Raising a lower bound one operator at a time: two C–H σ bonds and one C–N π bond of formaldoxime with its C–H5 bond stretched to 2.60 Å

Formaldoxime (CH₃NO, SMILES C=NO), with its C–H5 bond stretched from 1.08 to 2.60 Å. Bond lengths in Å: C–N 1.26; C–H4 1.09. We keep 6 electrons in 6 localized RHF/cc-pVDZ orbitals, and freeze the other 18. Filled in the mean field: 1 = σ(C–H4), 2 = σ(C–H5), 3 = π(C–N). Empty: 4 = σ*(C–H5), 5 = π*(C–N), 6 = σ*(C–H4).

Let a_p and b_p remove an up and a down electron from orbital p, and E_pq = a_p†a_q + b_p†b_q. Then H = Σ h_pq E_pq + ½ Σ (pq|rs) (E_pq E_rs − δ_qr E_ps) is defined by these rounded integrals, with h_pq = h_qp and (pq|rs) = (qp|rs) = (rs|pq). Any others are set to zero. That can drop small repulsion integrals, apart from their mean field, which we add to h. With that and the rounding, this H is only a model of the active space. Energies are in millihartree.
h11 = −2824, h22 = −1920, h33 = −2300, h44 = −1935, h55 = −2035, h66 = −1850, h12 = 12, h14 = −20, h16 = −263, h24 = −471, h26 = −29, h35 = −250, h46 = 10
(11|11) = 696, (11|22) = 319, (11|33) = 377, (11|44) = 352, (11|55) = 418, (11|66) = 632, (22|22) = 395, (22|33) = 281, (22|44) = 412, (22|55) = 295, (22|66) = 302, (33|33) = 518, (33|44) = 324, (33|55) = 511, (33|66) = 363, (44|44) = 457, (44|55) = 343, (44|66) = 334, (55|55) = 532, (55|66) = 396, (66|66) = 636
(12|12) = 30, (13|13) = 21, (14|14) = 27, (15|15) = 37, (16|16) = 143, (23|23) = 8, (24|24) = 169, (25|25) = 11, (26|26) = 22, (34|34) = 10, (35|35) = 155, (36|36) = 11, (45|45) = 15, (46|46) = 21, (56|56) = 20
(11|12) = −40, (11|14) = −20, (11|16) = 37, (11|24) = 140, (11|26) = 45, (11|35) = 112, (11|46) = −17, (22|12) = 27, (22|14) = 20, (22|16) = 46, (22|26) = −16, (22|35) = 52, (33|16) = 71, (33|24) = 112, (33|26) = −8, (33|35) = −44, (33|46) = −38, (44|12) = 27, (44|14) = 21, (44|16) = 71, (44|24) = 15, (44|26) = −21, (44|35) = 58, (44|46) = −5, (55|14) = 5, (55|16) = 87, (55|24) = 124, (55|35) = −25, (55|46) = −36, (66|12) = −45, (66|14) = −21, (66|16) = −8, (66|24) = 128, (66|26) = 48, (66|35) = 96, (66|46) = −19
(12|14) = 26, (12|16) = 29, (12|26) = −5, (12|35) = 6, (12|46) = 9, (13|15) = 27, (13|23) = 5, (13|25) = 7, (13|36) = 13, (13|45) = 6, (13|56) = 17, (14|16) = 13, (14|24) = 13, (14|35) = 6, (14|46) = 12, (15|23) = 6, (15|25) = 10, (15|34) = 5, (15|36) = 17, (15|45) = 10, (15|56) = 24, (16|24) = 41, (16|26) = −27, (16|35) = 36, (16|46) = −17, (23|25) = 8, (23|34) = 8, (23|45) = 9, (24|26) = 15, (24|35) = 39, (24|46) = −28, (25|34) = 8, (25|45) = 12, (25|56) = 5, (26|35) = 6, (26|46) = 11, (34|45) = 9, (36|56) = 14

E₀ is the lowest energy of this finite-basis H for 6 electrons with total spin 0. ⟨H⟩ is linear in the moments γ_pq = ⟨E_pq⟩ and Γ(pq|rs) = ⟨E_pq E_rs⟩ − δ_qr γ_ps, the spin-free one- and two-electron reduced density matrices (RDMs). As H is real, we can take the state to be real, with γ_pq = γ_qp and Γ(pq|rs) = Γ(rs|pq) = Γ(qp|sr). Minimizing ⟨H⟩ over all values of the moments that meet a chosen set of necessary conditions is a semidefinite program, and gives a lower bound (the variational 2-RDM method, or bootstrap).

Our operators are the excitations E_pq, the triplet excitations M_pq = √6 b_p†a_q, the singlet pairs S_pq = b_q a_p + b_p a_q, the triplet pairs T_pq = √6 a_q a_p, the hole pairs S† and T†, and c_p = √2 a_p and c†. The square roots only clear fractions. Averaging a state over all directions of its spin leaves γ and Γ unchanged, so we always do so, for trial states too. Then γ and Γ determine the averages of our operators' products. Normal ordering gives
⟨E_pq†E_rs⟩ = δ_pr γ_qs + Γ(qp|rs)
⟨M_pq†M_rs⟩ = 3δ_pr γ_qs − Γ(qp|rs) − 2Γ(qs|rp)
⟨S_pq†S_rs⟩ = Γ(pr|qs) + Γ(ps|qr)
For holes, add 2δ_pq w_rs + 2δ_rs w_pq − δ_ps w_rq − δ_rq w_ps to each Γ(pq|rs), where w = δ − γ.

The N-representability conditions that we impose are:
- Sum rules, two for the number of electrons and one for the total spin: Σ γ_pp = 6, Σ_r Γ(pq|rr) = 5γ_pq and Σ_r Γ(pr|rq) = −γ_pq.
- Box bounds: 0 ≤ γ_pp ≤ 2, 0 ≤ Γ(pp|qq) ≤ 4, and any other γ is within ±1 and Γ within ±2.
- ⟨A†A⟩ ≥ 0 for each single operator A above.
- The square O†O has ⟨O†O⟩ ≥ 0 for every real combination O of the operators in a chosen basis, so that their moment matrix ⟨A†B⟩ is positive semidefinite. It has a block for each type of operator, and the constant 1 counts as type E. Complete blocks give the P (S, T), Q (S†, T†) and G (E, M) conditions.

This H is small enough to diagonalize, so we do that first. To make a trial state, we take the main kets of the exact lowest state, and optimize and round their amplitudes. This trial state, which we don't normalize, gives an upper bound. In its kets, pq creates the singlet pair a_p†b_q† + a_q†b_p†, and pp creates a_p†b_p†.
ψ = 200|11 22 33⟩ − 87|11 33 44⟩ − 40|11 22 55⟩ + 18|11 44 55⟩ − 16|22 33 66⟩ − 15|11 33 46⟩ + 8|11 23 45⟩ + 7|33 44 66⟩ + 6|12 33 44⟩ + 5|13 22 56⟩ − 4|11 33 66⟩ − 4|12 33 66⟩ − 4|22 33 55⟩ + 3|11 46 55⟩ − 3|16 24 33⟩ + 3|22 55 66⟩ + 2|12 33 55⟩ + 2|13 22 45⟩ − 2|13 44 56⟩ − 2|14 22 33⟩ + 2|14 33 66⟩ + 2|16 33 44⟩ − 2|22 33 44⟩ − 2|22 33 46⟩ + 2|26 33 44⟩ − 2|44 55 66⟩ + |11 24 35⟩ − |12 44 55⟩ − |13 25 44⟩ + |16 24 55⟩
Its energy is U ≈ −8819.433, and its correlation energy, counted from its first ket, is 130. The orbitals hold 1.98, 1.66, 1.92, 0.33, 0.09 and 0.03 electrons, each rounded separately. By the gap we mean U minus the lower bound, and by a gain or loss a rise or fall of the lower bound. We also solve with complete blocks beforehand, and use that bound and E₀ to judge our progress and decide when to stop.

We start from 36 operators, and add 23 by a quick search that, after each solve, takes the candidate with the highest estimated gain per operator. That gives this basis:
Complete blocks: S, T
Block E: E11, E14, E16, E24, E26, E33, E35, E42, E53
Block S†: all but S23†, S25†, S34†, S36†, S45†, S46† and S56†
The bound is then −8886.1.

At each step we look for single operators or small groups that would rule out the current minimizer, and shortlist them, mainly by cheap estimates that use ψ. We try each candidate by solving again, and keep the one that raises the bound most per operator. Those that we show or work through are picked afterwards: the winner, and a sample that favours large gains and violations. Choices are made before rounding, and ties or very near ties are broken arbitrarily. Gains, losses and computed bounds follow from the rounded gaps, so a very small gain or loss shows as zero. Moments, matrix entries, weights and other diagnostics are each rounded from unrounded values, so they can disagree in the last digits, or show as zero when small. Numbers are computed in floating point unless they are called proved. Proved bounds are rounded outwards, and the windows between them come from the printed numbers, as do percentages. By the minimizer we mean the optimal moments, taken near their analytic centre if they aren't unique.

In tables, O combines the new operators, and perhaps some already in the basis, so that its square has a negative average at the minimizer.

Steps 1 to 3, showing only what we keep:
step | gap | add | O | ⟨O†O⟩ | in ψ | gain
1 | 66.7 | E22 | E14 + 0.7 E22 − 0.6 E33 − 0.6 E35 | −0.52 | 0.34 | 10.4
2 | 56.3 | E61 | E16 + 0.5 E24 + 0.3 E42 + 0.2 E61 + 0.1 E53 | −0.066 | 0.041 | 7.6
3 | 48.7 | S46† | S11† + 0.3 S46† + 0.1 S66† | −0.088 | 0.13 | 5.5

The dual solution is a certificate: it writes ⟨H⟩ as the bound plus nonnegative terms, such as weighted squares. A term's slack is its value in ψ, so the slacks add up to the gap and show where the bound, or ψ, falls short. In a tight certificate, an operator's square can therefore have a large weight only if the operator nearly annihilates ψ. A certificate's split into squares isn't unique, so squares that we quote in different places can come from different splits. If a square averages to −v at the minimizer, forcing it up to zero should raise the bound by about kv²/2, where k is its stiffness. A new operator often gains more than that, since it allows other squares too. One extra solve gives the stiffness of every square: 1/k = gᵀ(∇²Φ)⁻¹g, where g is the gradient of that average with respect to the independent moments, and Φ = −μ Σ log det is the interior-point solver's barrier, summed over the blocks and scalar inequalities, at the central path's point with μ = gap/200.

Step 4. The gap is 43.2. We try 21 candidates, and show 13.
Slack in each block or other part of the certificate, leaving out any that rounds to zero: single operators 2.0, E 8.1, S 20.7, S† 4.9, T 7.5.
(a) The minimizer has Γ(14|55) = 0.20 (0.00 in ψ; coefficient 10 in ⟨H⟩, counting every term with this moment). For A = E14, B = E55 and C = E16,
⟨A†A⟩ = γ44 + Γ(14|41) = 0.07
⟨A†B⟩ = Γ(14|55) = 0.20, ⟨B†B⟩ = γ55 + Γ(55|55) = 0.29
⟨A†C⟩ = γ46 + Γ(14|61) = 0.02, ⟨B†C⟩ = Γ(16|55) = −0.05, ⟨C†C⟩ = γ66 + Γ(16|61) = 0.04
So O = A − 0.6B − 0.5C has ⟨O†O⟩ = −0.11, against 0.065 in ψ.
Adding E55 would give the enlarged matrix the lowest eigenvalue −0.14, whose eigenvector's square has stiffness 350, which suggests a gain of 3.4. It gains 5.6.
(b) The minimizer has Γ(13|52) = −0.37 (0.00 in ψ; coefficient 14 in ⟨H⟩), γ22 = 1.62, γ55 = 0.15, Γ(11|22) = 3.22, Γ(12|21) = −1.62, Γ(12|53) = 0.05, Γ(33|55) = 0.00 and Γ(35|53) = 0.00. For O = M12 − 0.7 M35,
⟨O†O⟩ = [3γ22 − 2Γ(11|22) − Γ(12|21)] + 0.49[3γ55 − 2Γ(33|55) − Γ(35|53)] + 1.4[Γ(12|53) + 2Γ(13|52)] = 0.04 + 0.22 − 0.97 = −0.71, against 0.16 in ψ.
Adding M12 and M35 would give eigenvalue −0.49 and stiffness 7.4, so we expect 0.9. They gain 1.0.
Gains from other candidates: E15 and E45 → 0.7; E21 → 0.2; E44 → 4.7; E46 → 2.5; E62 → 1.0; E64 → 0.7; E66 → 1.0; M12, M21 and M35 → 1.6; S23† → 1.7; S56† → 2.0; T12† and T24† → 0.8.
We keep E55, which counts the electrons in π*(C–N). The sum E33 + E55 counts the electrons in π(C–N) and π*(C–N) together, and that number fluctuates much less than its parts: its variance is 0.0019 in ψ, against 0.16 for E55 alone. The new certificate has E55 in the square of E35 + 0.94 E14 + 0.84 E26 − 0.58 E33 − 0.57 E55 + 0.31 E53 + …, with weight 31, and its cross terms with E55 supply −47 of the coefficient −50 of Γ(35|55) in ⟨H⟩.

Step 5. The gap is 37.6. We try 20 candidates, and show 8.
The off-diagonal moments that lower the minimizer's energy most, relative to ψ, are γ35 = 0.023 (0.001 in ψ; coefficient −500 in ⟨H⟩), Γ(35|35) = −0.45 (−0.38 in ψ; coefficient 155 in ⟨H⟩), Γ(16|16) = −0.22 (−0.16 in ψ; coefficient 143 in ⟨H⟩) and Γ(24|35) = −0.17 (−0.05 in ψ; coefficient 78 in ⟨H⟩).
The minimizer has Γ(13|54) = −0.10 (−0.01 in ψ; coefficient 12 in ⟨H⟩). For A = S15† and B = S34†,
⟨A†A⟩ = 2 − γ11 − γ55 + Γ(11|55) + Γ(15|51) = 0
⟨A†B⟩ = Γ(13|54) + Γ(14|53) = −0.078, ⟨B†B⟩ = 2 − γ33 − γ44 + Γ(33|44) + Γ(34|43) = 0.03
So O = A + 0.8B has ⟨O†O⟩ = −0.11, against 0.053 in ψ.
Adding S34† would give eigenvalue −0.088 and stiffness 100, so we expect 0.4. It gains 0.7.
Other candidates:
add | lowest eigenvector of the enlarged matrix | eigenvalue −v | eigenvector's square in ψ | k | kv²/2 | gain
E12 | 0.8 E12 + 0.5 E35 − 0.2 E55 + 0.2 E53 + … | −0.17 | 0.037 | 10 | 0.1 | 1.6
E41 | 0.8 E26 − 0.3 E14 − 0.3 E24 − 0.1 E41 + … | −0.026 | 0.034 | 790 | 0.3 | 1.1
E66 | 0.6 E66 + 0.5 E35 − 0.4 E55 − 0.3 E33 + … | −0.057 | 0.015 | 680 | 1.1 | 2.9
M22, M33 | 0.8 M33 + 0.7 M22 | −0.13 | 0.009 | 78 | 0.7 | 0.7
S23† | 0.8 S15† + 0.6 S23† + 0.06 S13† | −0.23 | 0.018 | 43 | 1.1 | 1.4
S25† | 0.9 S13† + 0.5 S25† − 0.2 S15† | −0.11 | 0.071 | 60 | 0.4 | 0.8
S56† | S13† + 0.2 S56† + … | −0.065 | 0.033 | 940 | 2.0 | 2.4
We keep E66, which counts the electrons in σ*(C–H4).

Step 6. The gap is 34.7. We try 19 candidates, and show 8.
Terms with most slack, taking at most one from each block: the square of S56 + 0.69 S15 + 0.68 S25 + 0.65 S45 + … with weight 29 has 8; the square of E35 + 0.98 E16 + 0.32 E24 + 0.31 E11 + … with weight 93 has 3.8; the square of S11† + 0.35 S24† − 0.18 S16† + 0.16 S26† + … with weight 89 has 1.9.
The minimizer has Γ(11|33) = 3.72 (3.80 in ψ) and Γ(15|36) = −0.19 (−0.05 in ψ; coefficient 34 in ⟨H⟩). For A = S13† and B = S56†,
⟨A†A⟩ = 2 − γ11 − γ33 + Γ(11|33) + Γ(13|31) = 0
⟨A†B⟩ = Γ(15|36) + Γ(16|35) = −0.30, ⟨B†B⟩ = 2 − γ55 − γ66 + Γ(55|66) + Γ(56|65) = 1.88
So O = A + 0.2B has ⟨O†O⟩ = −0.045, against 0.044 in ψ.
Adding S56† would give eigenvalue −0.045 and stiffness 1500, so we expect 1.5. It gains 1.7.
Other candidates:
add | eigenvector | −v | in ψ | k | kv²/2 | gain
1 | 0.4 E33 + 0.4 E55 − 0.4 E14 − 0.7 + … | −0.0087 | 0.0058 | 9900 | 0.4 | 1.2
E12 | 0.8 E12 + 0.4 E35 − 0.3 E55 + 0.2 E53 + … | −0.11 | 0.048 | 14 | 0.1 | 1.4
E46 | 0.7 E46 − 0.4 E55 − 0.4 E33 + 0.3 E14 + … | −0.044 | 0.011 | 730 | 0.7 | 1.6
E62 | 0.8 E35 − 0.4 E14 + 0.3 E24 + 0.2 E62 + … | −0.040 | 0.028 | 970 | 0.8 | 1.4
S23† | 0.8 S15† + 0.6 S23† + 0.09 S13† | −0.24 | 0.018 | 45 | 1.3 | 1.5
S36† | 0.8 S13† + 0.5 S36† + 0.3 S15† | −0.053 | 0.022 | 230 | 0.3 | 0.8
S45† | S13† + 0.1 S45† − 0.06 S15† | −0.037 | 0.032 | 570 | 0.4 | 0.7
We keep S56†, which puts a singlet pair into π*(C–N) and σ*(C–H4). To see why S13† and S56† go together, note that S13†|13 22 56⟩ = −2 S56†|11 22 33⟩. These kets have amplitudes 5 and 200 in ψ, so they cancel in S13† + 0.05 S56†. Its square averages to 0.0013 in ψ, against 0.0060 for S13† alone. The new certificate has S56† in the square of S13† + 0.26 S15† + 0.11 S56†, with weight 63, and its cross terms with S56† supply 14 of the coefficient 34 of Γ(15|36) in ⟨H⟩.

Step 7. The gap is 33.0. We try 19 candidates, and show 9.
(a) The minimizer has Γ(12|55) = 0.13 (0.00 in ψ; coefficient 0 in ⟨H⟩), γ22 = 1.656, γ55 = 0.12, Γ(12|21) = −1.656 and Γ(55|55) = 0.12. For O = E12 − 0.4 E55,
⟨O†O⟩ = [γ22 + Γ(12|21)] + 0.16[γ55 + Γ(55|55)] − 0.8Γ(12|55) = 0.000 + 0.038 − 0.104 = −0.066, against 0.048 in ψ.
Adding E12 would give eigenvalue −0.11 and stiffness 13, so we expect 0.1. It gains 1.7.
(b) The minimizer has Γ(46|64) = −0.023 (0.006 in ψ; coefficient 21 in ⟨H⟩) and Γ(46|55) = 0.031 (0.005 in ψ; coefficient −72 in ⟨H⟩). For A = E46, B = E55, C = E22 and D = E33,
⟨A†A⟩ = γ66 + Γ(46|64) = 0.022
⟨A†B⟩ = Γ(46|55) = 0.031, ⟨B†B⟩ = γ55 + Γ(55|55) = 0.24
⟨A†C⟩ = Γ(22|46) = 0.007, ⟨B†C⟩ = Γ(22|55) = 0.17, ⟨C†C⟩ = γ22 + Γ(22|22) = 3.31
⟨A†D⟩ = Γ(33|46) = 0.142, ⟨B†D⟩ = Γ(33|55) = 0.01, ⟨C†D⟩ = Γ(22|33) = 3.13, ⟨D†D⟩ = γ33 + Γ(33|33) = 3.76
So O = A − 0.3B + 0.2C − 0.2D has ⟨O†O⟩ = −0.016, against 0.018 in ψ.
Adding E46 would give eigenvalue −0.037 and stiffness 750, so we expect 0.5. It gains 1.4.
(c) The minimizer has Γ(13|52) = −0.23 (0.00 in ψ; coefficient 14 in ⟨H⟩), Γ(11|22) = 3.30, Γ(12|53) = −0.05, Γ(33|55) = 0.01 and Γ(35|53) = 0.01. For O = M12 − 0.7 M35,
⟨O†O⟩ = [3γ22 − 2Γ(11|22) − Γ(12|21)] + 0.49[3γ55 − 2Γ(33|55) − Γ(35|53)] + 1.4[Γ(12|53) + 2Γ(13|52)] = 0.02 + 0.16 − 0.71 = −0.53, against 0.16 in ψ.
Adding M12 and M35 would give eigenvalue −0.34 and stiffness 7.1, so we expect 0.4. They gain 0.5.
Gains from other candidates: E15 and E25 → 0.3; E44 → 1.3; E64 → 0.3; M12, M14 and M35 → 1.4; S23† → 1.4; T14† and T16† → 1.1.
We keep E12, which moves an electron from σ(C–H5) to σ(C–H4). Since E12 puts an electron into the nearly full σ(C–H4), it nearly annihilates ψ, and its square averages to only 0.019 there. The new certificate has E12 in the square of E12 − 0.88 E55 + 0.69 E11 + 0.28 E14 + …, with weight 25, and its cross terms with E12 supply 14 of the coefficient 52 of Γ(12|41) in ⟨H⟩.

Step 8. The gap is 31.3. We try 17 candidates, and show 11.
Slack by part: single operators 0.7, E 5.9, S 14.7, S† 6.5, T 3.5.
(a) The minimizer has Γ(13|52) = −0.28 (0.00 in ψ; coefficient 14 in ⟨H⟩). For A = S15† and B = S23†,
⟨A†A⟩ = 2 − γ11 − γ55 + Γ(11|55) + Γ(15|51) = 0.00
⟨A†B⟩ = Γ(12|53) + Γ(13|52) = −0.27, ⟨B†B⟩ = 2 − γ22 − γ33 + Γ(22|33) + Γ(23|32) = 0.07
So O = A + 0.9B has ⟨O†O⟩ = −0.43, against 0.032 in ψ.
Adding S23† would give eigenvalue −0.24 and stiffness 46, so we expect 1.3. It gains 1.4.
(b) The minimizer has Γ(11|33) = 3.76 (3.80 in ψ) and Γ(15|34) = −0.14 (−0.01 in ψ; coefficient 10 in ⟨H⟩). For A = S13† and B = S45†,
⟨A†A⟩ = 2 − γ11 − γ33 + Γ(11|33) + Γ(13|31) = 0.019
⟨A†B⟩ = Γ(14|35) + Γ(15|34) = −0.225, ⟨B†B⟩ = 2 − γ44 − γ55 + Γ(44|55) + Γ(45|54) = 1.62
So O = A + 0.1B has ⟨O†O⟩ = −0.010, against 0.016 in ψ.
Adding S45† would give eigenvalue −0.032 and stiffness 630, so we expect 0.3. It gains 0.8.
(c) The minimizer has Γ(26|35) = −0.19 (0.00 in ψ; coefficient 12 in ⟨H⟩) and Γ(16|53) = 0.041 (0.015 in ψ; coefficient 72 in ⟨H⟩). For A = E35, B = E16, C = E53 and D = E62,
⟨A†A⟩ = γ55 + Γ(35|53) = 0.118
⟨A†B⟩ = Γ(16|53) = 0.041, ⟨B†B⟩ = γ66 + Γ(16|61) = 0.041
⟨A†C⟩ = Γ(35|35) = −0.438, ⟨B†C⟩ = Γ(16|35) = −0.090, ⟨C†C⟩ = γ33 + Γ(35|53) = 1.89
⟨A†D⟩ = Γ(26|35) = −0.194, ⟨B†D⟩ = Γ(16|26) = 0.05, ⟨C†D⟩ = Γ(26|53) = 0.05, ⟨D†D⟩ = γ22 + Γ(26|62) = 1.65
So O = A − 0.5B + 0.2C + 0.1D has ⟨O†O⟩ = −0.020, against 0.015 in ψ.
Adding E62 would give eigenvalue −0.032 and stiffness 1500, so we expect 0.8. It gains 1.5.
Gains from other candidates: E21 → 0.2; E44 → 1.3; E46 → 1.4; M12 and M35 → 0.9; M13 and M25 → 0.7; S25† → 1.4; S34† → 0.6; T15† and T23† → 0.7.
We keep E62, which moves an electron from σ(C–H5) to σ*(C–H4).

Step 9. The gap is 29.79. We try 16 candidates, and show 11.
(a) The minimizer has Γ(11|33) = 3.75 (3.80 in ψ) and Γ(14|35) = −0.14 (−0.01 in ψ; coefficient 12 in ⟨H⟩). For A = S13† and B = S45†,
⟨A†A⟩ = 2 − γ11 − γ33 + Γ(11|33) + Γ(13|31) = 0.018
⟨A†B⟩ = Γ(14|35) + Γ(15|34) = −0.225, ⟨B†B⟩ = 2 − γ44 − γ55 + Γ(44|55) + Γ(45|54) = 1.61
So O = A + 0.1B has ⟨O†O⟩ = −0.011, against 0.016 in ψ.
Adding S45† would give eigenvalue −0.033 and stiffness 630, so we expect 0.34. It gains 0.80.
(b) The minimizer has Γ(46|64) = −0.04 (0.01 in ψ; coefficient 21 in ⟨H⟩) and Γ(33|46) = 0.15 (0.11 in ψ; coefficient −76 in ⟨H⟩). For A = E46, B = E11, C = E33 and D = E55,
⟨A†A⟩ = γ66 + Γ(46|64) = 0.005
⟨A†B⟩ = Γ(11|46) = 0.101, ⟨B†B⟩ = γ11 + Γ(11|11) = 3.93
⟨A†C⟩ = Γ(33|46) = 0.151, ⟨B†C⟩ = Γ(11|33) = 3.752, ⟨C†C⟩ = γ33 + Γ(33|33) = 3.77
⟨A†D⟩ = Γ(46|55) = 0.026, ⟨B†D⟩ = Γ(11|55) = 0.19, ⟨C†D⟩ = Γ(33|55) = 0.01, ⟨D†D⟩ = γ55 + Γ(55|55) = 0.23
So O = A + 0.5B − 0.5C − 0.4D has ⟨O†O⟩ = −0.052, against 0.041 in ψ.
Adding E46 would give eigenvalue −0.053 and stiffness 830, so we expect 1.2. It gains 1.88.
(c) The minimizer has Γ(13|52) = −0.28 (0.00 in ψ; coefficient 14 in ⟨H⟩). For A = S15† and B = S23†,
⟨A†A⟩ = 2 − γ11 − γ55 + Γ(11|55) + Γ(15|51) = 0
⟨A†B⟩ = Γ(12|53) + Γ(13|52) = −0.28, ⟨B†B⟩ = 2 − γ22 − γ33 + Γ(22|33) + Γ(23|32) = 0.07
So O = A + 0.9B has ⟨O†O⟩ = −0.45, against 0.032 in ψ.
Adding S23† would give eigenvalue −0.25 and stiffness 51, so we expect 1.6. It gains 1.54.
Gains from other candidates: the constant → 1.55; E13 and E25 → 1.44; E41 → 1.21; E44 → 1.55; M12, M21 and M35 → 1.52; M12 and M35 → 0.99; S36† → 0.78; T15† and T23† → 0.71.
We keep E46, which moves an electron from σ*(C–H4) to σ*(C–H5). Since E46 takes an electron from the nearly empty σ*(C–H4), it nearly annihilates ψ, and its square averages to only 0.034 there. The new certificate has E46 in the square of E16 − 0.96 E14 − 0.86 E46 + 0.68 E33 + …, with weight 28, and its cross terms with E46 supply −33 of the coefficient −76 of Γ(33|46) in ⟨H⟩.

Step 10. The gap is 27.91. We try 15 candidates, and show 9.
(a) The minimizer has Γ(13|52) = −0.31 (0.00 in ψ; coefficient 14 in ⟨H⟩), γ33 = 1.89, γ55 = 0.11, Γ(13|31) = −1.89 and Γ(25|52) = −0.11. For O = E13 + E25,
⟨O†O⟩ = [γ33 + Γ(13|31)] + [γ55 + Γ(25|52)] + 2Γ(13|52) = 0.00 + 0.00 − 0.62 = −0.62, against 0.035 in ψ.
Adding E13 and E25 would give eigenvalue −0.31 and stiffness 46, so we expect 2.2. They gain 1.66, though neither helps alone.
(b) The minimizer has Γ(13|52) = −0.31 (0.00 in ψ; coefficient 14 in ⟨H⟩). For A = S15† and B = S23†,
⟨A†A⟩ = 2 − γ11 − γ55 + Γ(11|55) + Γ(15|51) = 0.00
⟨A†B⟩ = Γ(12|53) + Γ(13|52) = −0.31, ⟨B†B⟩ = 2 − γ22 − γ33 + Γ(22|33) + Γ(23|32) = 0.07
So O = A + 0.9B has ⟨O†O⟩ = −0.50, against 0.032 in ψ.
Adding S23† would give eigenvalue −0.28 and stiffness 55, so we expect 2.2. It gains 1.80.
(c) The minimizer has Γ(13|52) = −0.31 (0.00 in ψ; coefficient 14 in ⟨H⟩) and Γ(15|32) = −0.25 (0.00 in ψ; coefficient 12 in ⟨H⟩). For A = M12, B = M35 and C = M21,
⟨A†A⟩ = 3γ22 − 2Γ(11|22) − Γ(12|21) = 0.02
⟨A†B⟩ = −Γ(12|53) − 2Γ(13|52) = 0.61, ⟨B†B⟩ = 3γ55 − 2Γ(33|55) − Γ(35|53) = 0.32
⟨A†C⟩ = −3Γ(12|12) = −0.11, ⟨B†C⟩ = −Γ(12|35) − 2Γ(15|32) = 0.52, ⟨C†C⟩ = 3γ11 − 2Γ(11|22) − Γ(12|21) = 0.94
So O = A − 0.9B + 0.4C has ⟨O†O⟩ = −1.1, against 0.36 in ψ.
Adding M12, M21 and M35 would give eigenvalue −0.58 and stiffness 14, so we expect 2.4. They gain 1.80.
Gains from other candidates: E21 → 0.55; E44 → 1.68; M12 and M35 → 1.31; M13 and M25 → 1.10; S34† → 0.37; T15† and T23† → 1.12.
We keep S23†, which puts a singlet pair into σ(C–H5) and π(C–N).

Step 11. The gap is 26.11. We try 15 candidates, and show 10.
(a) The minimizer has Γ(13|54) = −0.16 (−0.01 in ψ; coefficient 12 in ⟨H⟩). For A = S15† and B = S34†,
⟨A†A⟩ = 2 − γ11 − γ55 + Γ(11|55) + Γ(15|51) = 0.00
⟨A†B⟩ = Γ(13|54) + Γ(14|53) = −0.14, ⟨B†B⟩ = 2 − γ33 − γ44 + Γ(33|44) + Γ(34|43) = 0.02
So O = A + 0.9B has ⟨O†O⟩ = −0.24, against 0.063 in ψ.
Adding S34† would give eigenvalue −0.16 and stiffness 260, so we expect 3.3. It gains 1.96.
(b) The minimizer has Γ(12|33) = −0.09 (−0.04 in ψ; coefficient 0 in ⟨H⟩) and Γ(14|35) = −0.10 (−0.01 in ψ; coefficient 12 in ⟨H⟩). For A = S13†, B = S23† and C = S45†,
⟨A†A⟩ = 2 − γ11 − γ33 + Γ(11|33) + Γ(13|31) = 0.021
⟨A†B⟩ = −γ12 + Γ(12|33) + Γ(13|32) = −0.004, ⟨B†B⟩ = 2 − γ22 − γ33 + Γ(22|33) + Γ(23|32) = 0.082
⟨A†C⟩ = Γ(14|35) + Γ(15|34) = −0.167, ⟨B†C⟩ = Γ(24|35) + Γ(25|34) = −0.29, ⟨C†C⟩ = 2 − γ44 − γ55 + Γ(44|55) + Γ(45|54) = 1.62
So O = A + 0.7B + 0.2C has ⟨O†O⟩ = −0.028, against 0.038 in ψ.
Adding S45† would give eigenvalue −0.033 and stiffness 560, so we expect 0.30. It gains 0.58.
Gains from other candidates: the constant → 1.76; E13 and E45 → 1.16; E44 → 1.76; M14 and M33 → 0.77; M14, M33 and M35 → 1.31; M14 and M35 → 0.55; S25† → 1.88; S36† → 1.29.
We keep S34†, which puts a singlet pair into π(C–N) and σ*(C–H5).

Step 12. The gap is 24.15. We try 15 candidates.
Terms with most slack: the square of S25 + 0.64 S56 + 0.62 S45 + 0.41 S15 + … with weight 28 has 5; the square of E16 + 0.78 E35 + 0.35 E24 + 0.27 E42 + … with weight 126 has 2.9; the square of S15† + 0.19 S13† + 0.05 S23† + 0.04 S34† + … with weight 116 has 2.0.
Off the diagonal, the energy is lowered most by Γ(24|35) = −0.16 (−0.05 in ψ; coefficient 78 in ⟨H⟩), Γ(16|16) = −0.21 (−0.16 in ψ; coefficient 143 in ⟨H⟩) and Γ(35|35) = −0.43 (−0.38 in ψ; coefficient 155 in ⟨H⟩).
As a check, we then solve for each operator not yet in block E, with these gains: the constant → 1.66; E13 → 0.00; E15 → 0.00; E21 → 0.63; E23 → 0.00; E25 → 0.00; E31 → 0.00; E32 → 0.00; E34 → 0.00; E36 → 0.00; E41 → 1.05; E43 → 0.00; E44 → 1.66; E45 → 0.00; E51 → 0.00; E52 → 0.00; E54 → 0.00; E56 → 0.00; E63 → 0.00; E64 → 0.87; E65 → 0.00.
And for each not yet in block S†: S25† → 1.24; S36† → 1.38; S45† → 0.85.
The best of these is also the best of our candidates. We keep the constant.

Step 13. The gap is 22.49. We try 12 candidates, and show 10.
add | eigenvector | −v | in ψ | k | kv²/2 | gain
E15, E23, E25 | 0.8 E15 + 0.4 E23 + 0.4 E25 | −0.15 | 0.063 | 40 | 0.45 | 0.71
E21 | 0.7 E26 − 0.6 E46 + 0.3 E12 − 0.2 E21 + … | −0.017 | 0.025 | 1000 | 0.14 | 0.60
E41 | 0.6 E35 − 0.5 E26 + 0.4 E24 + 0.1 E41 + … | −0.016 | 0.013 | 3000 | 0.38 | 1.29
M16, M33 | 0.8 M33 − 0.6 M16 | −0.16 | 0.030 | 40 | 0.51 | 0.57
M16, M33, M44 | 0.7 M33 − 0.6 M16 − 0.4 M44 | −0.20 | 0.036 | 29 | 0.58 | 0.70
M16, M33, M46 | 0.8 M33 − 0.6 M16 − 0.3 M46 | −0.18 | 0.031 | 42 | 0.68 | 0.73
S25† | 0.8 S13† + 0.5 S25† + 0.2 S34† + 0.1 S23† + … | −0.14 | 0.075 | 80 | 0.78 | 1.11
S36† | 0.7 S13† + 0.6 S36† + 0.3 S15† + 0.2 S34† + … | −0.074 | 0.032 | 240 | 0.66 | 1.21
S45† | 0.7 S13† + 0.6 S23† + 0.2 S34† + 0.2 S45† + … | −0.049 | 0.036 | 640 | 0.77 | 0.84
T14†, T16† | 0.8 T16† + 0.6 T14† | −0.029 | 0.018 | 980 | 0.41 | 0.69
We keep E41, which moves an electron from σ(C–H4) to σ*(C–H5).

Step 14. The gap is 21.20. We try 13 candidates, and show 9.
(a) The minimizer has Γ(13|36) = −0.08 (0.00 in ψ; coefficient 26 in ⟨H⟩). For A = S13† and B = S36†,
⟨A†A⟩ = 2 − γ11 − γ33 + Γ(11|33) + Γ(13|31) = 0.023
⟨A†B⟩ = −γ16 + Γ(13|36) + Γ(16|33) = −0.088, ⟨B†B⟩ = 2 − γ33 − γ66 + Γ(33|66) + Γ(36|63) = 0.09
So O = A + 0.7B has ⟨O†O⟩ = −0.056, against 0.046 in ψ.
Adding S36† would give eigenvalue −0.065 and stiffness 260, so we expect 0.55. It gains 1.06.
(b) The minimizer has Γ(15|32) = −0.22 (0.00 in ψ; coefficient 12 in ⟨H⟩). For A = S13† and B = S25†,
⟨A†A⟩ = 2 − γ11 − γ33 + Γ(11|33) + Γ(13|31) = 0.02
⟨A†B⟩ = Γ(12|35) + Γ(15|32) = −0.24, ⟨B†B⟩ = 2 − γ22 − γ55 + Γ(22|55) + Γ(25|52) = 0.28
So O = A + 0.6B has ⟨O†O⟩ = −0.17, against 0.11 in ψ.
Adding S25† would give eigenvalue −0.14 and stiffness 82, so we expect 0.80. It gains 1.11.
(c) The minimizer has Γ(13|36) = −0.082 (0.00 in ψ; coefficient 26 in ⟨H⟩), γ33 = 1.892, γ66 = 0.04, Γ(11|66) = 0.02, Γ(16|33) = −0.02, Γ(16|61) = −0.01 and Γ(33|33) = 1.892. For O = M33 − 0.8 M16,
⟨O†O⟩ = [3γ33 − 3Γ(33|33)] + 0.64[3γ66 − 2Γ(11|66) − Γ(16|61)] + 1.6[2Γ(13|36) + Γ(16|33)] = 0.00 + 0.06 − 0.29 = −0.23, against 0.050 in ψ.
Adding M16 and M33 would give eigenvalue −0.14 and stiffness 40, so we expect 0.39. They gain 0.44.
Gains from other candidates: E15 and E25 → 0.21; E64 → 0.83; M16 and M22 → 0.49; M16, M33 and M44 → 0.52; S45† → 0.85; T12† and T35† → 0.08.
We keep S25†, which puts a singlet pair into σ(C–H5) and π*(C–N).

Step 15. The gap is 20.09. We try 13 candidates, and show 6.
add | eigenvector | −v | in ψ | k | kv²/2 | gain
E15, E25, E43 | 0.7 E15 + 0.7 E25 + 0.2 E43 | −0.10 | 0.037 | 120 | 0.60 | 0.56
E21 | 0.8 E26 − 0.4 E46 + 0.3 E12 − 0.2 E21 + … | −0.015 | 0.021 | 990 | 0.11 | 0.51
M22, M55 | 0.7 M55 − 0.7 M22 | −0.083 | 0.024 | 150 | 0.52 | 0.44
S36† | 0.7 S13† + 0.5 S36† + 0.3 S15† + 0.3 S34† + … | −0.061 | 0.030 | 270 | 0.50 | 0.99
S36†, S45† | 0.8 S13† + 0.4 S36† + 0.3 S23† + 0.2 S34† + … | −0.093 | 0.045 | 290 | 1.3 | 1.99
S45† | 0.8 S13† + 0.5 S23† + 0.2 S45† + 0.2 S34† + … | −0.059 | 0.046 | 690 | 1.2 | 1.25
We keep S45†, which puts a singlet pair into σ*(C–H5) and π*(C–N).

Step 16. The gap is 18.84. We try 14 candidates, and show 8.
(a) The minimizer has Γ(13|36) = −0.06 (0.00 in ψ; coefficient 26 in ⟨H⟩). For A = S13†, B = S36† and C = S56†,
⟨A†A⟩ = 2 − γ11 − γ33 + Γ(11|33) + Γ(13|31) = 0.029
⟨A†B⟩ = −γ16 + Γ(13|36) + Γ(16|33) = −0.068, ⟨B†B⟩ = 2 − γ33 − γ66 + Γ(33|66) + Γ(36|63) = 0.08
⟨A†C⟩ = Γ(15|36) + Γ(16|35) = −0.21, ⟨B†C⟩ = −γ35 + Γ(35|66) + Γ(36|65) = 0.00, ⟨C†C⟩ = 2 − γ55 − γ66 + Γ(55|66) + Γ(56|65) = 1.88
So O = A + 0.6B + 0.1C has ⟨O†O⟩ = −0.047, against 0.036 in ψ.
Adding S36† would give eigenvalue −0.045 and stiffness 270, so we expect 0.27. It gains 0.74.
(b) The minimizer has Γ(35|46) = −0.06 (0.00 in ψ; coefficient 0 in ⟨H⟩) and Γ(12|46) = −0.07 (−0.01 in ψ; coefficient 18 in ⟨H⟩). For A = E35, B = E12, C = E64 and D = E53,
⟨A†A⟩ = γ55 + Γ(35|53) = 0.102
⟨A†B⟩ = Γ(12|53) = 0.0013, ⟨B†B⟩ = γ22 + Γ(12|21) = 0.018
⟨A†C⟩ = Γ(35|46) = −0.063, ⟨B†C⟩ = Γ(12|46) = −0.065, ⟨C†C⟩ = γ44 + Γ(46|64) = 0.33
⟨A†D⟩ = Γ(35|35) = −0.420, ⟨B†D⟩ = Γ(12|35) = −0.017, ⟨C†D⟩ = Γ(35|64) = 0.01, ⟨D†D⟩ = γ33 + Γ(35|53) = 1.90
So O = A + 0.8B + 0.3C + 0.2D has ⟨O†O⟩ = −0.020, against 0.039 in ψ.
Adding E64 would give eigenvalue −0.022 and stiffness 710, so we expect 0.17. It gains 0.77.
Gains from other candidates: E15, E25 and E43 → 0.35; M12, M22 and M55 → 0.60; M16 and M33 → 0.15; M22 and M33 → 0.29; M22 and M55 → 0.35; T12† and T35† → 0.05.
We keep E64, which moves an electron from σ*(C–H5) to σ*(C–H4).

Step 17. The gap is 18.07. We try 14 candidates, and show 8.
Terms with most slack: the square of S25 + 0.81 S45 + 0.61 S56 + 0.6 S36 + … with weight 18 has 2.5; the square of S15† + 0.48 S13† + 0.17 S23† + 0.13 S34† + … with weight 90 has 2.0.
Off the diagonal, the energy is lowered most by γ24 = 0.008 (0.000 in ψ; coefficient −942 in ⟨H⟩), Γ(16|16) = −0.20 (−0.16 in ψ; coefficient 143 in ⟨H⟩) and γ35 = 0.014 (0.001 in ψ; coefficient −500 in ⟨H⟩).
add | eigenvector | −v | in ψ | k | kv²/2 | gain
E15, E25, E43 | 0.8 E25 + 0.6 E15 + 0.1 E43 | −0.065 | 0.027 | 140 | 0.30 | 0.32
E31, E36 | 0.9 E36 + 0.5 E31 | −0.041 | 0.025 | 200 | 0.17 | 0.21
M11, M55 | 0.7 M11 − 0.7 M55 | −0.028 | 0.020 | 1100 | 0.43 | 0.18
M16, M33 | 0.8 M33 − 0.6 M16 | −0.12 | 0.031 | 46 | 0.33 | 0.35
M16, M33, M44 | 0.7 M33 − 0.6 M16 − 0.5 M44 | −0.17 | 0.037 | 37 | 0.53 | 0.58
M16, M33, M61 | 0.7 M33 − 0.7 M16 + 0.05 M61 | −0.14 | 0.014 | 53 | 0.52 | 0.51
S36† | 0.8 S13† + 0.5 S36† + 0.2 S15† + 0.2 S34† + … | −0.057 | 0.028 | 270 | 0.44 | 1.00
T12†, T35† | 0.8 T35† + 0.7 T12† | −0.10 | 0.011 | 12 | 0.06 | 0.06
We keep S36†, which puts a singlet pair into π(C–N) and σ*(C–H4).

Step 18. The gap is 17.07. We try 25 candidates, and show 10.
Slack by part: single operators 0.7, E 3.7, S 6.0, S† 5.0, T 1.7.
add | eigenvector | −v | in ψ | k | kv²/2 | gain
E21 | 0.7 E35 − 0.5 E12 + 0.3 E46 + 0.2 E21 + … | −0.010 | 0.016 | 710 | 0.04 | 0.32
E25, E31, E43 | 0.9 E25 + 0.3 E31 + 0.1 E43 | −0.052 | 0.034 | 84 | 0.11 | 0.14
M12, M55 | 0.8 M55 − 0.6 M12 | −0.038 | 0.029 | 150 | 0.11 | 0.25
M22, M44, M55 | 0.7 M55 − 0.5 M22 + 0.5 M44 | −0.10 | 0.019 | 89 | 0.45 | 0.27
M22, M55 | 0.7 M55 − 0.7 M22 | −0.069 | 0.024 | 140 | 0.33 | 0.27
M33, M44 | 0.7 M44 − 0.7 M33 | −0.041 | 0.036 | 100 | 0.08 | 0.11
M44, M55 | 0.8 M55 + 0.7 M44 | −0.066 | 0.018 | 170 | 0.37 | 0.26
M55, M66 | 0.9 M55 + 0.5 M66 | −0.017 | 0.020 | 780 | 0.11 | 0.19
T12†, T35† | 0.7 T35† + 0.7 T12† | −0.083 | 0.011 | 12 | 0.04 | 0.04
T16†, T24† | 0.9 T16† + 0.4 T24† | −0.0062 | 0.010 | 3800 | 0.07 | 0.12
We keep E21, which moves an electron from σ(C–H4) to σ(C–H5).

At step 18 we also tried adding many operators at once and pruning them, but got no better small group. With 18 operators added, the bound is −8836.18 and the gap is 16.75. We stop here, after trying one more step and undoing it, because its best candidate, M12, M14, M16, M22, M24, M26, M33, M35, M44, M53, M55, M61, M62 and M64, found by adding many operators at once and pruning them, would gain 3.23, which is only 0.23 per operator.

To judge what completing one block would gain, we can add up kv²/2 over the negative eigenvectors that it would have at the last minimizer:
block | lowest eigenvalue | Σ kv²/2 | gain
E | −0.10 | 0.80 | 1.90
M | −0.20 | 1.9 | 5.33
T† | −0.10 | 0.20 | 0.49
Completing every block, which gives all of P, Q and G, would leave a gap of 8.76. Adding the T1 and T2 conditions as well, ⟨O†O + OO†⟩ ≥ 0 for every cubic O, would leave 1.429.

Call an orbital full if it holds over 1.5 electrons in ψ, empty if under 0.5, and otherwise half-full. This is what the bound loses when a whole class of operators is taken out of the basis, leaving aside the constant and any linear operators:
block | takes electrons from | puts them into | operators | loss
E | full | full | 5 | 102.6
E | empty | full | 5 | 165.3
E | full | empty | 5 | 138.5
E | empty | empty | 4 | 9.25
S | full, full | – | 6 | 7.34
S | empty, full | – | 9 | 16.2
S | empty, empty | – | 6 | 36.7
S† | – | full, full | 6 | 51.7
S† | – | empty, full | 9 | 34.1
S† | – | empty, empty | 6 | 11.64
T | full, full | – | 3 | 4.05
T | empty, full | – | 9 | 15.8
T | empty, empty | – | 3 | 0.16

The sum-of-squares certificate for the conditions that we chose, rounded to rational numbers and verified in exact arithmetic, proves E₀ ≥ −8836.18. These are some of its main squares:
weight | operator | slack
337 | E16 − 0.23 E66 − 0.18 E11 + 0.53 + … | 1.0
175 | E35 − 0.47 E33 − 0.44 E55 + 0.58 + … | 1.0
139 | E24 + 0.61 E66 + 0.58 E55 − 2.17 + … | 0.6
66 | S55 + 0.22 S33 + 0.15 S16 + 0.07 S14 + … | 0.9
37 | E55 + 0.93 E33 − 0.48 E14 − 2.21 + … | 0.2
8.1 | S22† − 0.95 S16† − 0.8 S24† + 0.43 S44† + … | 0.05
The sum E33 + E55 counts the electrons in π(C–N) and π*(C–N) together, and that number fluctuates much less than its parts: its variance is 0.0019 in ψ, against 0.15 for E33 alone.

With the trial state, we have proved −8836.18 ≤ E₀ ≤ −8819.43, a window of 16.75, or 13% of ψ's correlation energy. Our earlier diagonalization gave E₀ ≈ −8820.66, so the lower bound is off by 15.52 and the upper by 1.23.